The best shape of cluster for the periodic Anderson model on the square lattice at n = 9/5

Spin-½ electrons move on an infinite two-dimensional lattice. Each site i also has a second orbital, labelled i′. The bond vectors, in the lattice basis, are (1,0), (0,1). Each site has four bonds.

  H = −Σ_bonds t T_ij + Σ_sites [U₂ d_i′ + ε′ n_i′ − v T_ii′],

with T_ij = Σ_σ (c†_iσ c_jσ + h.c.), n_i = n_i↑ + n_i↓ and d_i = n_i↑ n_i↓. Here t = 1, U₂ = 8, ε′ = −4 and v = 1.5. There are n = 9/5 electrons per site, and e is the ground-state energy per site.

Which of these clusters of four sites gives the highest lower bound on e? Sites are named by position, so 10 is the site at (1,0).
  (a) 01 02 10 11
  (b) 00 01 02 11
  (c) 00 01 10 11

Bounds are rounded outwards (lower ones down, upper ones up). Gaps come from the printed numbers.

Averaging a ground state over the lattice's symmetries keeps its energy and gives equivalent terms equal means. So if a cluster operator h has the same total coefficient, for each type of term, as one cell of H − μ Σ (n_i + n_i′), then e − 1.8μ = ⟨h⟩, which is at least the lowest level λ of h over all sectors of particle number and Sᶻ. Each bound has its own best μ, and a cluster's means refer to a mixture of the lowest states of h with the right density. A cell has two bonds, so with the sites numbered as listed, equal weights are:
cluster | bonds | shape | weight of a bond | of a site
(a) | 12 14 34 | path | 2/3 | 1/4
(b) | 12 23 24 | star | 2/3 | 1/4
(c) | 12 13 24 34 | 4-ring | 1/2 | 1/4

Upper bounds come from trial states. Uncorrelated sites, filled at random so as to minimize just the on-site terms, have energy about −5.3844. A Hartree–Fock state in a tripled cell (local spins up to 0.44 per orbital, hardly any net spin) gives e ≤ −6.0595. Separate strips holding 4/5 of the bonds, in matrix-product states of bond dimension 120, give e ≤ −6.0636. A gap is the distance from a lower bound to −6.0636, relative to the energy −5.3844 + 6.0636 = 0.6792 gained over the uncorrelated sites.

Each bound is at its best μ. N lists the particle numbers in one optimal mixture, with uncertified probabilities.
cluster | equal weights | optimized weights | gap | N | seconds
(a) | −7.2010 | −7.0722 | 148% | 7 (0.80), 8 (0.20) | 8
(b) | −7.0656 | −6.7829 | 106% | 7 (0.798), 8 (0.200), others (0.002) | 30
(c) | −6.7338 | −6.7338 | 99% | 7 (0.80), 8 (0.20) | 3

Cluster (c) is best either way. Here a cluster with more bonds always gives the better optimized bound. Reweighting helps (b) most, by 0.2827.

The weights of (a), at μ = −1.18, round to
  h = −1.35(T_11′ + T_44′)/2 − 0.15(T_22′ + T_33′)/2 − 1.03(T_12 + T_34)/2 − 0.97 T_14 + 7.09(d_1′ + d_4′)/2 + 0.91(d_2′ + d_3′)/2 − 2.48(n_1′ + n_4′)/2 − 0.34(n_2′ + n_3′)/2 + 0.95(n_1 + n_4)/2 + 0.23(n_2 + n_3)/2.
With 0, 1, 2, … electrons the lowest levels are about 0.00, −1.68, −3.21, −4.14, −4.54, −4.73, −4.913, −4.948, −4.947, −4.69, −4.40, −4.04, −3.58, −2.36, −0.53, 2.02, 4.72. The proved minimum gives e ≥ −4.9485 − 1.18 × 1.8 = −7.0725. A separate certificate, not shown, has less rounded coefficients, and its own minimum over all particle numbers gives −7.0722.

The weights of (b), at μ = −0.54, round to
  h = −1.5 T_22′ − 2(T_12 + T_23 + T_24)/3 + 8 d_2′ − 3.46 n_2′ + 0.54 n_2.
The levels are about 0.00, −4.00, −5.46, −5.811, −5.811, −5.811, −5.811, −5.811, −5.811, −5.811, −5.811, −5.811, −5.811, −5.811, −5.13, −2.91, 2.16. The proved minimum gives e ≥ −5.8109 − 0.54 × 1.8 = −6.7829.

For (c) the weights, at μ = −0.63, round to
  h = −1.5(T_11′ + T_22′ + T_33′ + T_44′)/4 − 2(T_12 + T_13 + T_24 + T_34)/4 + 8(d_1′ + d_2′ + d_3′ + d_4′)/4 − 3.37(n_1′ + n_2′ + n_3′ + n_4′)/4 + 0.63(n_1 + n_2 + n_3 + n_4)/4.
The levels are about 0.00, −1.22, −2.40, −3.33, −4.26, −5.02, −5.54, −5.600, −5.600, −5.28, −4.91, −4.08, −3.00, −1.75, −0.51, 0.99, 2.52. The proved minimum gives e ≥ −5.6000 − 0.63 × 1.8 = −6.7340. A separate certificate with less rounded coefficients gives −6.7338.

The gap 0.6702 of (c) splits among the terms of H by the difference of their uncertified means:
term | coefficient per site | mean in the bound | in the best trial state | part of the gap
T_ii′ | −1.5 | 0.9696 | 1.1412 | −0.257
T_ij | −2 | 0.9124 | 0.4919 | 0.841
d_i′ | 8 | 0.0507 | 0.0614 | 0.086
n_i′ | −4 | 0.9650 | 0.9649 | 0.0004

Two shapes can share H, each adding its own λ. Pairing (c) with (b) gains nothing at this precision. No other pair was tried.

Result: −6.7338 ≤ e ≤ −6.0636, a gap of 99%. The lower bound comes from the separate certificate for cluster (c).

With U₂ tripled, the optimized bounds become (a) −6.9408, (b) −6.6074 and (c) −6.5059, so the lead is unchanged.